Ground state of a quantum tree with five Dirichlet ends

The wires are AB, AD, BE, EF, GJ, JK, AO, JO of length 1; BC, FG, FI, GH, CO, CO, EO of length 2. On each, the Hamiltonian is −d²/dx². At an end marked O, ψ = 0. At the vertices A to K, ψ is continuous and its outgoing slopes add up to zero. Bound the lowest level λ₁.

Bounds are rounded outwards (lower ones down, upper ones up), and the tabulated energies are rounded up. Gaps come from the printed bounds.

The total length is 22, and cutting AD, FI, GH or JK would isolate a part from O, so rearrangement onto an interval with one free end gives λ₁ ≥ π²/1936 ≥ 0.00509.

The torsion function w solves −w″ = 1. Its vertex values, named after the vertices, obey Σ(own − neighbour's)/ℓ = Σℓ/2, summed over a vertex's wires, of lengths ℓ:

6A − 2B − 2D = 3
−2A + 5B − C − 2E = 4
−B + 3C = 6
−2A + 2D = 1
−2B + 5E − 2F = 4
−2E + 4F − G − I = 5
−F + 4G − H − 2J = 5
−G + H = 2
−F + I = 2
−2G + 6J − 2K = 3
−2J + 2K = 1

So (A, B, C, D, E, F, G, H, I, J, K) = (1058, 1608, 1044, 1185, 1932, 2714, 2500, 3008, 3222, 1504, 1631)/254.

wire | ℓ | w, with x from the first end | maximum | ∫w | ∫w²
AB | 1 | 529/127 + 677x/254 − x²/2 | 6.331 at B | 5.33 | 28.82
AD | 1 | 529/127 + x − x²/2 | 4.665 at D | 4.50 | 20.26
BC | 2 | 804/127 − 14x/127 − x²/2 | 6.331 at B | 11.11 | 62.56
BE | 1 | 804/127 + 451x/254 − x²/2 | 7.606 at E | 7.05 | 49.87
EF | 1 | 966/127 + 909x/254 − x²/2 | 10.69 at F | 9.23 | 85.97
FG | 2 | 1357/127 + 147x/254 − x²/2 | 10.85 at x = 147/254 | 21.19 | 224.76
FI | 2 | 1357/127 + 2x − x²/2 | 12.685 at I | 24.04 | 289.59
GH | 2 | 1250/127 + 2x − x²/2 | 11.84 at H | 22.35 | 250.51
GJ | 1 | 1250/127 − 869x/254 − x²/2 | 9.843 at G | 7.97 | 64.73
JK | 1 | 752/127 + x − x²/2 | 6.421 at K | 6.25 | 39.14
AO | 1 | 529/127 − 931x/254 − x²/2 | 4.165 at A | 2.17 | 6.14
CO | 2 | 522/127 − 134x/127 − x²/2 | 4.110 at C | 4.78 | 14.27
CO | 2 | 522/127 − 134x/127 − x²/2 | 4.110 at C | 4.78 | 14.27
EO | 2 | 966/127 − 356x/127 − x²/2 | 7.606 at E | 8.27 | 43.91
JO | 1 | 752/127 − 1377x/254 − x²/2 | 5.921 at J | 3.04 | 12.19

For a positive function, the least value of −w″/w is a lower bound (Barta), so λ₁ ≥ 1/max w ≥ 0.07883. As a trial state, w gives λ₁ ≤ ∫w/∫w² ≈ 142.06/1207.0, at most 0.1177.

A bound on λ₂ comes from the trace of the Green function. Between vertices it is the inverse R of the conductance matrix, and 127R has the lower triangle

A: 89
B: 51 102
C: 17 34 96
D: 89 51 17 216
E: 30 60 20 30 110
F: 24 48 16 24 88 172
G: 12 24 8 12 44 86 170
H: 12 24 8 12 44 86 170 424
I: 24 48 16 24 88 172 86 86 426
J: 6 12 4 6 22 43 85 85 43 106
K: 6 12 4 6 22 43 85 85 43 106 233

Setting ψ = 0 at all vertices lowers no level, and reduces Σ1/λₙ by T = Σℓ(Rᵤᵤ + Rᵤᵥ + Rᵥᵥ)/3 = (242 + 394 + 464 + 272 + 370 + 856 + 1540 + 1528 + 361 + 445 + 89 + 192 + 192 + 220 + 106)/381 = 7271/381. It leaves the lowest levels π²/4 and π²/4. So 1/λ₁ ≤ T + 4/π², or λ₁ ≥ 0.05131, and 1/λ₂ ≤ T + 8/π² − 1/0.1177, or λ₂ ≥ 0.0877. That fails to clear 0.1177.

Grounding one more vertex (ψ = 0 there) gives a lowest level of at most λ₂. The new torsion function peaks at 11.56 for A, 176/17 for B, 12 for C, 73/6 for D, 44/5 for E, 13/2 for F, 131/17 for G, 10.28 for H, 9.282 for I, 10.28 for J and 23/2 for K. With F grounded it has A = 115/43, B = 144/43, C = 134/43, D = 273/86, E = 92/43, G = 9/2, H = 13/2, I = 2, J = 13/4, K = 15/4 and peaks at H, so Barta gives λ₂ ≥ 0.153.

The energy of w is 142.06/1207.0 ≈ 0.1177, and its variance is 22/1207.0 − 0.1177² ≈ 0.00437. Temple's bound is 0.1177 − 0.00437/(0.153 − 0.1177), which leaves nothing. Each further step solves −v″ = w and replaces w by v. The table gives its energy and variance, and Temple's bound both with λ₂ ≥ 0.153 and with λ₂ ≥ 0.276, which an exact count of levels proves.

step | upper | variance | lower, with 0.153 | with 0.276 | smaller gap/upper | time so far
1 | 0.1177 | 0.00437 | no bound | 0.0900 | 24% | 1 ms
2 | 0.10967 | 0.000190 | 0.1052 | 0.1085 | 1.1% | 3 ms
3 | 0.108993 | 1.73×10⁻⁵ | 0.10859 | 0.10888 | 0.10% | 5 ms
4 | 0.1089251 | 1.84×10⁻⁶ | 0.108883 | 0.108914 | 0.010% | 7 ms